A ring of 26 squares around 1/3 of a flux quantum

· · · A · · ·
· B C D E F G
H I ○ J ○ K L
M N ○ ○ ○ O ·
P Q R S T U ·
V W X Y Z · ·

A flux f = 1/3 threads the hole ○, and the lettered unit squares are field-free, with Neumann walls. Bound the lowest eigenvalue λ₁ of the continuum magnetic Laplacian.

Bounds, including those on the difference between two levels, are rounded outwards (lower ones down, upper ones up). Gaps and that difference come from the printed bounds.

For an upper bound, let ψ have constant modulus, and let its phase change only across the strips from the hole to the outside: C, E and O of length 1; HI, KL, MN, RX, SY and TZ of length 2; ADJ of length 3. They add like resistors, to Σ1/length = 19/3, so λ₁ ≤ (2π/3)²/(26×19/3) ≤ 0.0267.

From below, split ψ into its means on the squares and a remainder, which costs at least π². That gives 1/λ₁ ≤ 1/a + 1/π², where a is the lowest level of the squares' graph Laplacian, with the phase 2π/3 on QR and WX. Less 0.0138, that matrix has these Gaussian pivots:

square | neighbours | diagonal | pivot
A | D | 0.9862 | 0.986
B | C I | 1.9862 | 1.986
C | B D | 1.9862 | 1.483
D | A C E J | 3.9862 | 2.298
E | D F | 1.9862 | 1.551
F | E G K | 2.9862 | 2.341
G | F L | 1.9862 | 1.559
H | I M | 1.9862 | 1.986
I | B H N | 2.9862 | 1.739
J | D | 0.9862 | 0.362
K | F L O | 2.9862 | 2.371
L | G K | 1.9862 | 0.603
M | H N P | 2.9862 | 2.324
N | I M Q | 2.9862 | 1.613
O | K U | 1.9862 | 1.044
P | M Q V | 2.9862 | 2.351
Q | N P R W | 3.9862 | 2.575
R | Q S X | 2.9862 | 2.598
S | R T Y | 2.9862 | 2.601
T | S U Z | 2.9862 | 2.602
U | O T | 1.9862 | 0.637
V | P W | 1.9862 | 1.403
W | Q V X | 2.9862 | 1.380
X | R W Y | 2.9862 | 1.360
Y | S X Z | 2.9862 | 1.316
Z | T Y | 1.9862 | 0.00093

All 26 are positive, so a > 0.0138 and λ₁ ≥ 0.0137. On Crouzeix–Raviart triangles of diameter h:

h | edges | Liu's bound | linear Ritz | gap/Ritz | time
1 | 175 | 0.0150 | 0.0190 | 21% | 20 ms
1/2 | 662 | 0.0160 | 0.0177 | 9.6% | 40 ms
1/4 | 2572 | 0.01649 | 0.01713 | 3.7% | 90 ms
1/8 | 10136 | 0.01667 | 0.01693 | 1.5% | 0.3 s

Given Liu's bound on a higher level, Lehmann–Goerisch with quartic elements encloses two.

f | graph bound | given | λ₁ | λ₂ | strips' bound
1/10 | 0.00127 | λ₃ ≥ 0.206 | 0.001550 to 0.001552 | 0.1150 to 0.1151 | 3π²/12350 ≤ 0.00240
1/5 | 0.00508 | λ₃ ≥ 0.231 | 0.006168 to 0.006169 | 0.09625 to 0.09627 | 6π²/6175 ≤ 0.00959
3/10 | 0.0112 | λ₃ ≥ 0.261 | 0.01370 to 0.01371 | 0.07640 to 0.07642 | 27π²/12350 ≤ 0.0216
1/3 | 0.0137 | λ₃ ≥ 0.272 | 0.01680 to 0.01681 | 0.07013 to 0.07014 | 2π²/741 ≤ 0.0267
2/5 | 0.0192 | λ₃ ≥ 0.293 | 0.02359 to 0.02360 | 0.05861 to 0.05862 | 24π²/6175 ≤ 0.0384
9/20 | 0.0232 | λ₃ ≥ 0.307 | 0.02856 to 0.02857 | 0.05163 to 0.05164 | 243π²/49400 ≤ 0.0486
1/2 | 0.0252 | λ₃ ≥ 0.315 | 0.03110 to 0.03112 | 0.04840 to 0.04841 | 3π²/494 ≤ 0.0600

At f = 1/2 they avoid crossing by 0.0172 to 0.0174, and the lower quartic state has these probabilities, in percent and uncertified:

  ·   ·   · 0.8   ·   ·   ·
  · 3.6 2.1 0.8 0.1 0.1 0.2
5.7 5.0   ○ 0.8   ○ 0.5 0.4
6.3 6.2   ○   ○   ○ 1.7   ·
6.9 6.7 6.5 5.8 4.6 3.2   ·
7.1 7.0 6.6 6.0 5.3   ·   ·